Two electrons in Li₃⁷⁺, with neighbouring nuclei 0.6 bohr apart

Nuclei of charges 3, 3 and 3 are fixed with the last two 0.6 bohr from the first, at 120°. In atomic units and in the continuum, an electron has h = −∇²/2 − Σ Zₖ/rₖ. Bound the lowest level E of H = h₁ + h₂ + 1/r₁₂.

Final and intermediate bounds are rounded outwards (lower ones down, upper ones up). Gaps come from the printed bounds.

1. The united atom. Sharing the kinetic energy and the repulsion as 1/3, 1/3, 1/3 makes H an average of ions of charge 9. Their bare ground state has ⟨r₁₂⟩ = 35/144, so Bazley's projection gives E ≥ −81 + min(144/35, 243/8) = −2691/35 ≥ −76.89.

2. The two lowest levels e₁ and e₂ of h. With K = (κ² − ∇²)/2, each 1/rₖ is K/κ on e^(−κrₖ) and at most K/(2κ) on its K-orthogonal complement (Coulomb Sturmians). In K's inner product their normalized overlap is S = (1 + κd)e^(−κd) at distance d. So h's nth level is at least −κ²/2 if Σ Zₖ + λₙ ≤ 2κ, where λₙ is the nth largest eigenvalue of SₖₗZₗ.
At κ = 6.25, S is at most 0.1118 (d = 0.6) and 0.0114 (d = 0.6√3), and λ₁ is at most the largest row sum with the weights 1, 0.73, 0.73:
nucleus 1: 3 + 4.38·0.1118 ≤ 3.490
nuclei 2 and 3: 3 + (3·0.1118 + 2.19·0.0114)/0.73 ≤ 3.494
As 9 + 3.494 ≤ 2·6.25, e₁ ≥ −6.25²/2 ≥ −19.54.
At κ = 5.99, S, rounded up by less than 0.001, is 0.127 and 0.015, and by interlacing λ₂ is at most the largest absolute row sum after subtracting 0.126 from every S:
nucleus 1: 3·0.874 + 6·0.001 = 2.628
nuclei 2 and 3: 3·0.874 + 3·0.001 + 3·0.112 = 2.961
As 9 + 2.961 ≤ 2·5.99, e₂ ≥ −17.95. Without repulsion, E ≥ −2·19.54 = −39.08.

3. Projecting on the unknown orbital. With Δ = e₂ − e₁, the dipole sum rule limits each coordinate's variance in h's ground state to 1/(2Δ), so ⟨r₁₂⟩ ≤ √(3/Δ) for two electrons in it. Bazley's bound 2e₁ + min(√(Δ/3), Δ) rises with both levels, so their lower bounds may stand in.
E ≥ −2·19.54 + min(√(1.59/3), 1.59) ≥ −38.36.

4. A trial state. Put both electrons in (2 + s)e^(−s) at nucleus 1, with s = 4.4r. Its kinetic energy is (7/26)·4.4², its self-repulsion is (20405/43264)·4.4, and its potential is 4.4·v(s), with v = 1/s − (1/s + 33/26 + 7s/13 + s²/13)e^(−2s).
Charge 3 at the centre: v = 19/26.
Charge 6 at distance 0.6: s = 2.64 and v ≥ 0.36042.
So E ≤ (7/13)·4.4² − 8.8·(3·(19/26) + 6·0.36042) + (20405/43264)·4.4 ≤ −25.82.

Result: −38.36 ≤ E ≤ −25.82. Relative to the trial state's total binding, 25.82, the gaps are 198% (united atom), 51.4% (no repulsion) and 48.6% (sum rule). A Gaussian basis gives e₁ ≈ −14.92 and e₂ ≈ −10.87 (uncertified), with which step 3 would give −28.68.